The order of the low levels of Li₃⁷⁺ (isosceles triangle with apex angle 90°, R = 1.5 bohr)

Two electrons move in the continuum around fixed nuclei: Li(1) and Li(3) are each a distance R from Li(2), at an angle of 90°, where R = 1.5. In atomic units Ĥ = h₁ + h₂ + 1/r₁₂, with h = −∇²/2 − 3/r_Li(1) − 3/r_Li(2) − 3/r_Li(3). Energies omit the nuclear repulsion, 2·9/1.5 + 9/2.121 ≈ 16.243. The point group is C2v, with Li(1) at (0, 1.06, −0.35), Li(2) at (0, 0, 0.71) and Li(3) at (0, −1.06, −0.35). Levels are numbered 1¹A₁, 2¹A₁, … in each sector. How much of their order can be proved?

Bounds are rounded outwards (lower ones down, upper ones up). Gaps come from the printed numbers.

The states of h below −1.9 are counted by the eigenvalues above 1 of its Birman–Schwinger kernel. Expanding that in 1950 Sturmians, with a bound on the rest, shows that eigenvalue number 29 is at most 0.991, so there are only 28: 12×a₁ + 7×b₂ + 6×b₁ + 3×a₂. Gaussian orbitals |i⟩ approximate those, and 4×b₂ + 5×a₁ + b₁ + a₂ more allow for correlation. Bounds on their residuals prove h ≥ Σ eᵢ|i⟩⟨i| − 1.9(1 − P), where P projects on all 39. These are the main ones used below, with their radius about the centre of charge, their mean inverse distance from each kind of centre (which shows where they sit) and their e:

orbital | √⟨r²⟩ | ⟨1/r_Li(1)⟩ | ⟨1/r_Li(2)⟩ | e
1a₁ | 0.898 | 0.91 | 2.39 | −8.790
1b₂ | 1.20 | 1.77 | 0.70 | −7.916
2a₁ | 1.14 | 1.50 | 1.42 | −7.755
1b₁ | 1.29 | 0.70 | 0.89 | −4.785
3a₁ | 1.2 | 0.93 | 0.88 | −4.762
2b₂ | 1.4 | 0.78 | 1.00 | −4.372
5a₁ | 1.8 | 0.59 | 0.81 | −3.875

Without repulsion a configuration has its bare energy, the sum of its e. A state with an electron outside P is only known to lie above −8.790 − 1.9 = −10.690, a ceiling on every bound from these orbitals. Bazley's projection restores part of the repulsion: by Cauchy–Schwarz, 1/r₁₂ is at least the operator that is (Q r₁₂ Q)⁻¹ on a set Q of configurations and 0 elsewhere, so that replacement lowers every level. Here Q holds all 1521 products, and the true Ĥ in the same space gives upper bounds (39 s). Each gap is relative to the level's distance below the one-electron ion at −8.756.

level | leading configuration (uncertified) | its bare energy | lower | upper | gap
1¹A₁ | (1a₁)² 81% | −8.790 − 8.790 = −17.580 | −16.496 | −16.403 | 1.2%
1³B₂ | 1a₁ 1b₂ 98% | −8.790 − 7.916 = −16.706 | −16.064 | −16.008 | 0.77%
1¹B₂ | 1a₁ 1b₂ 92% | −8.790 − 7.916 = −16.706 | −15.870 | −15.792 | 1.1%
1³A₁ | 1a₁ 2a₁ over 99% | −8.790 − 7.755 = −16.545 | −15.851 | −15.778 | 1.0%
2¹A₁ | 1a₁ 2a₁ 39% | −8.790 − 7.755 = −16.545 | −15.430 | −15.323 | 1.6%
2³B₂ | 1b₂ 2a₁ 98% | −7.916 − 7.755 = −15.671 | −15.122 | −15.064 | 0.92%
3¹A₁ | 1a₁ 2a₁ 42% | −8.790 − 7.755 = −16.545 | −14.900 | −14.728 | 2.9%
2¹B₂ | 1b₂ 2a₁ 90% | −7.916 − 7.755 = −15.671 | −14.219 | −14.029 | 3.6%
4¹A₁ | (2a₁)² 53% | −7.755 − 7.755 = −15.510 | −14.191 | −14.002 | 3.6%
1³B₁ | 1a₁ 1b₁ 98% | −8.790 − 4.785 = −13.575 | −12.858 | −12.799 | 1.5%
2³A₁ | 1a₁ 3a₁ 97% | −8.790 − 4.762 = −13.552 | −12.821 | −12.764 | 1.4%
1¹B₁ | 1a₁ 1b₁ 96% | −8.790 − 4.785 = −13.575 | −12.777 | −12.685 | 2.3%
5¹A₁ | 1a₁ 3a₁ 91% | −8.790 − 4.762 = −13.552 | −12.725 | −12.639 | 2.2%
3³B₂ | 1a₁ 2b₂ 96% | −8.790 − 4.372 = −13.162 | −12.412 | −12.360 | 1.4%
3¹B₂ | 1a₁ 2b₂ 92% | −8.790 − 4.372 = −13.162 | −12.312 | −12.229 | 2.4%
1¹A₂ | 1b₂ 1b₁ 75% | −7.916 − 4.785 = −12.701 | −12.097 | −12.060 | 1.1%
3³A₁ | 1a₁ 5a₁ 75% | −8.790 − 3.875 = −12.665 | −12.089 | −12.042 | 1.4%
1³A₂ | 1b₂ 1b₁ 88% | −7.916 − 4.785 = −12.701 | −12.081 | −12.044 | 1.1%

The same calculation puts every other level at −12.040 or above, so exactly 10·1 + 8·3 = 34 states lie lower, counting each level's spin and spatial degeneracy. The proved order is 1¹A₁ < 1³B₂ < {1¹B₂, 1³A₁} < 2¹A₁ < 2³B₂ < 3¹A₁ < {2¹B₂, 4¹A₁} < {1³B₁, 2³A₁, 1¹B₁, 5¹A₁} < 3³B₂ < 3¹B₂ < {1¹A₂, 3³A₁, 1³A₂}, with chains of overlapping enclosures in braces. Within braces, 1³B₁ lies below 1¹B₁ and 5¹A₁; 2³A₁ lies below 5¹A₁.

Separate Temple–Lehmann bounds with correlated Gaussians narrow 1¹A₁ to [−16.407327, −16.407076], 1³B₂ to [−16.008991, −16.008873], 1¹B₂ to [−15.7940705, −15.7939916], 2¹A₁ to [−15.32797, −15.32724], 3¹A₁ to [−14.7394, −14.7382] and 4¹A₁ to [−14.0170, −14.0150]. That sharpens the order to 1¹A₁ < 1³B₂ < {1³A₁, 1¹B₂} < 2¹A₁ < 2³B₂ < 3¹A₁ < 2¹B₂ < 4¹A₁ < {1³B₁, 2³A₁, 1¹B₁, 5¹A₁} < 3³B₂ < 3¹B₂ < {1¹A₂, 3³A₁, 1³A₂}. Within braces, 1³B₁ lies below 1¹B₁ and 5¹A₁; 2³A₁ lies below 5¹A₁.

Where one configuration makes up at least half of both a triplet and a singlet of the same symmetry, the best of these enclosures test Hund's rule. The means are those of the pure configuration in each spin:

configuration | levels | ⟨r₁₂⟩ | ⟨1/r₁₂⟩ | singlet − triplet | lower level
1a₁ 1b₂ | 1³B₂, 1¹B₂ | 1.66, 1.30 | 0.660, 1.01 | [0.2148025, 0.2149994] | triplet
1b₂ 2a₁ | 2³B₂, 2¹B₂ | 1.97, 0.961 | 0.550, 1.60 | [0.845, 1.093] | triplet
1a₁ 1b₁ | 1³B₁, 1¹B₁ | 1.50, 1.37 | 0.774, 0.928 | [0.022, 0.173] | triplet
1a₁ 3a₁ | 2³A₁, 5¹A₁ | 1.48, 1.39 | 0.782, 0.956 | [0.039, 0.182] | triplet
1a₁ 2b₂ | 3³B₂, 3¹B₂ | 1.47, 1.38 | 0.812, 0.998 | [0.048, 0.183] | triplet
1b₂ 1b₁ | 1³A₂, 1¹A₂ | 1.69, 1.67 | 0.681, 0.731 | [−0.053, 0.021] | undecided